Cluster expansion of a lattice gas on the fcc lattice: how to share the energy among clusters

The infinite fcc lattice consists of the integer points (x, y, z) with x + y + z even, with metric R² = x² + y² + z². Each site has an occupation n = 0 or 1, and H = Σ V nᵢnⱼ + Σ W nᵢnⱼnₖ − Σ μ nᵢ, counting each pair once, with couplings labelled by symmetry class. W₁ acts on every image of the equilateral triangle (0,0,0), (1,1,0), (1,0,1) (8 per site). W₂ acts on every image of the right triangle (0,0,0), (2,0,0), (1,1,0) (12 per site).

class | R² | example | pairs per site
1 | 2 | (0,0,0) to (1,1,0) | 6
2 | 4 | (0,0,0) to (2,0,0) | 3

Bound the ground-state energy per site, E₀, for (V₁, V₂, W₁, W₂, μ) = (5, 1, −2, 1, 8), (3, 1, 1, −1, 29) and (8, 1, −1, −1, 32).

With spatial averages θ = ⟨n⟩, P = ⟨nᵢnⱼ⟩ and T = ⟨nᵢnⱼnₖ⟩, the energy per site is E = 6V₁P₁ + 3V₂P₂ + 8W₁T₁ + 12W₂T₂ − μθ. If a cluster's energy ε averages to E over its symmetry images, then E₀ ≥ min ε. Equal shares divide each coefficient by the number of such terms in the cluster. Optimized shares, from a linear program, move weight between terms that are congruent under the lattice's symmetries. Consistent marginals also allow differences of congruent products that are not in H, which average to zero too. Every bound is checked exactly on all states. The clusters need not be nested, and a site's letter also stands for its value.

sites | cluster | terms in θ, P₁, P₂, T₁, T₂ | states up to symmetry
6 | a (1,0,−1), b (1,−1,0), c (0,0,0), d (2,0,0), e (1,1,0), f (1,0,1) | 6, 12, 3, 8, 12 | 10
7 | a (1,0,−1), b (1,−1,0), c (0,0,0), d (2,0,0), e (1,1,0), f (1,0,1), g (0,1,1) | 7, 15, 3, 11, 12 | 40
10 | a (0,0,0), b (1,1,0), c (2,2,0), d (1,0,1), e (0,1,1), f (2,1,1), g (1,2,1), k (2,0,2), l (1,1,2), m (0,2,2) | 10, 24, 3, 20, 12 | 90
13 | a (1,0,−1), b (0,1,−1), c (2,1,−1), d (1,2,−1), e (0,0,0), f (2,0,0), g (1,1,0), k (0,2,0), l (2,2,0), m (1,0,1), o (0,1,1), p (2,1,1), r (1,2,1) | 13, 36, 12, 32, 36 | 288
14 | a (0,0,0), b (2,0,0), c (1,1,0), d (0,2,0), e (2,2,0), f (1,0,1), g (0,1,1), k (2,1,1), l (1,2,1), m (0,0,2), o (2,0,2), p (1,1,2), r (0,2,2), s (2,2,2) | 14, 36, 15, 32, 36 | 554

The 7-site cluster can be checked by hand. The table below lists its states up to symmetry, with their sums of the terms in θ, P₁, P₂, T₁, T₂, and their energies.
For (5, 1, −2, 1, 8), equal shares for (θ, P₁, P₂, T₁, T₂) are (−8/7, 2, 1, −16/11, 1), which gives ε₁ ≥ −16/7. Adding (9/14)g − (5/14)(c + e + f) + (1/7)(a + b + d), which averages to 0, gives ε₁′ ≥ −3/2.
For (3, 1, 1, −1, 29), equal shares are (−29/7, 6/5, 1, 8/11, −1), which gives ε₂ ≥ −5693/385. Better shares, whose longer fractions are not listed, reach −29/2.
For (8, 1, −1, −1, 32), equal shares are (−32/7, 16/5, 1, −8/11, −1), which gives ε₃ ≥ −368/35. Better shares, whose longer fractions are not listed, reach −17/2.

abcdefg | sums of its terms | 77ε₁ | 22ε₁′ | 385ε₂ | 385ε₃
0000000 | 0, 0, 0, 0, 0 | 0 | 0 | 0 | 0
0000001 | 1, 0, 0, 0, 0 | −88 | −11 | −1595 | −1760
0000010 | 1, 0, 0, 0, 0 | −88 | −33 | −1595 | −1760
0000011 | 2, 1, 0, 0, 0 | −22 | 0 | −2728 | −2288
0000110 | 2, 1, 0, 0, 0 | −22 | −22 | −2728 | −2288
0000111 | 3, 3, 0, 1, 0 | 86 | 23 | −3119 | −1864
0001000 | 1, 0, 0, 0, 0 | −88 | −22 | −1595 | −1760
0001001 | 2, 0, 0, 0, 0 | −176 | −33 | −3190 | −3520
0001010 | 2, 1, 0, 0, 0 | −22 | −11 | −2728 | −2288
0001011 | 3, 2, 0, 0, 0 | 44 | 22 | −3861 | −2816
0001110 | 3, 3, 0, 1, 0 | 86 | 12 | −3119 | −1864
0001111 | 4, 5, 0, 2, 0 | 194 | 57 | −3510 | −1440
0010110 | 3, 3, 0, 1, 0 | 86 | 1 | −3119 | −1864
0010111 | 4, 6, 0, 4, 0 | 124 | 26 | −2488 | −768
0011000 | 2, 0, 1, 0, 0 | −99 | −33 | −2805 | −3135
0011001 | 3, 1, 1, 0, 0 | −33 | 0 | −3938 | −3663
0011010 | 3, 2, 1, 0, 1 | 198 | 44 | −3861 | −2816
0011011 | 4, 4, 1, 1, 1 | 306 | 89 | −4252 | −2392
0011110 | 4, 5, 1, 2, 2 | 425 | 101 | −3895 | −1825
0011111 | 5, 8, 1, 5, 2 | 463 | 126 | −3264 | −729
0101000 | 2, 1, 0, 0, 0 | −22 | 0 | −2728 | −2288
0101001 | 3, 1, 0, 0, 0 | −110 | −11 | −4323 | −4048
0101010 | 3, 3, 0, 1, 0 | 86 | 23 | −3119 | −1864
0101011 | 4, 4, 0, 1, 0 | 152 | 56 | −4252 | −2392
0101100 | 3, 2, 1, 0, 1 | 198 | 55 | −3861 | −2816
0101101 | 4, 3, 1, 0, 1 | 264 | 88 | −4994 | −3344
0101110 | 4, 5, 1, 2, 2 | 425 | 112 | −3895 | −1825
0101111 | 5, 7, 1, 3, 2 | 533 | 157 | −4286 | −1401
0111100 | 4, 4, 2, 0, 4 | 726 | 198 | −5302 | −2882
0111101 | 5, 6, 2, 1, 4 | 834 | 243 | −5693 | −2458
0111110 | 5, 8, 2, 4, 6 | 960 | 257 | −4699 | −1604
0111111 | 6, 11, 2, 7, 6 | 998 | 282 | −4068 | −508
1101000 | 3, 3, 0, 1, 0 | 86 | 34 | −3119 | −1864
1101001 | 4, 3, 0, 1, 0 | −2 | 23 | −4714 | −3624
1101010 | 4, 5, 1, 2, 2 | 425 | 123 | −3895 | −1825
1101011 | 5, 6, 1, 2, 2 | 491 | 156 | −5028 | −2353
1101110 | 5, 8, 2, 4, 6 | 960 | 268 | −4699 | −1604
1101111 | 6, 10, 2, 5, 6 | 1068 | 313 | −5090 | −1180
1111110 | 6, 12, 3, 8, 12 | 1579 | 437 | −5251 | −1481
1111111 | 7, 15, 3, 11, 12 | 1617 | 462 | −4620 | −385

For (5, 1, −2, 1, 8), take particles only where 2x + z ≡ 0 mod 4 (4-site cell, D0₂₂ order). Its moments (θ, P₁, P₂, T₁, T₂) are (1/4, 0, 1/6, 0, 0), so E₀ ≤ −3/2. The table gives a lowest state of each cluster under equal shares, and its lower bounds. Gaps, in brackets, are relative to the ordering energy (a uniformly random configuration’s energy minus this one’s), 15/4 + 3/2 = 21/4. Consistent marginals gain nothing over optimized shares on these clusters. An entry “same” repeats the bound to its left.

sites | lowest state | equal | optimized
6 | 001100 | −5/3 (3.2%) | same
7 | 0001001 | −16/7 (15%) | −3/2
10 | 1010000101 | −16/5 (32%) | −3/2
13 | 0001110000001 | −51/26 (8.8%) | −13/8 (2.4%)
14 | 01010000010001 | −16/7 (15%) | −3/2

So E₀ = −3/2. On 7 sites equal shares pick 0001001, which, averaged over the cluster's symmetries, gives ⟨c⟩ = 0 but ⟨g⟩ = 1, although these are congruent.

For (3, 1, 1, −1, 29), take vacancies only at (0,0,0), with periods (2,0,0), (0,2,0), (0,0,2) (4-site cell, L1₂ order). Its moments are (3/4, 1/2, 3/4, 1/4, 1/2), so E₀ ≤ −29/2. Gaps, in brackets, are relative to the ordering energy, −39/4 + 29/2 = 19/4. Consistent marginals gain nothing over optimized shares on these clusters.

sites | lowest state | equal | optimized
6 | 011110 | −46/3 (18%) | same
7 | 0111101 | −5693/385 (6.0%) | −29/2
10 | 1011111101 | −73/5 (2.1%) | −29/2
13 | 1111110111111 | −231/13 (69%) | −29/2
14 | 11011011011011 | −1762/105 (48%) | −29/2

So E₀ = −29/2. On 7 sites equal shares pick 0111101, which gives ⟨ab⟩ = 1/3 but ⟨cg⟩ = 2/3.

For (8, 1, −1, −1, 32), take particles only where y ≡ 0 mod 2 (2-site cell, L1₀ order). Its moments are (1/2, 1/6, 1/2, 0, 1/6), so E₀ ≤ −17/2. Gaps, in brackets, are relative to the ordering energy, −23/4 + 17/2 = 11/4. Consistent marginals gain nothing over optimized shares on these clusters.

sites | lowest state | equal | optimized
6 | 001100 | −29/3 (42%) | same
7 | 0101001 | −368/35 (73%) | −17/2
10 | 1010000101 | −64/5 (156%) | −17/2
13 | 0110110110110 | −126/13 (43%) | −17/2
14 | 11011000011011 | −556/35 (269%) | −17/2

So E₀ = −17/2.

The linear programs for the two largest clusters took 0.1 s on 13 sites and 0.2 s on 14 sites.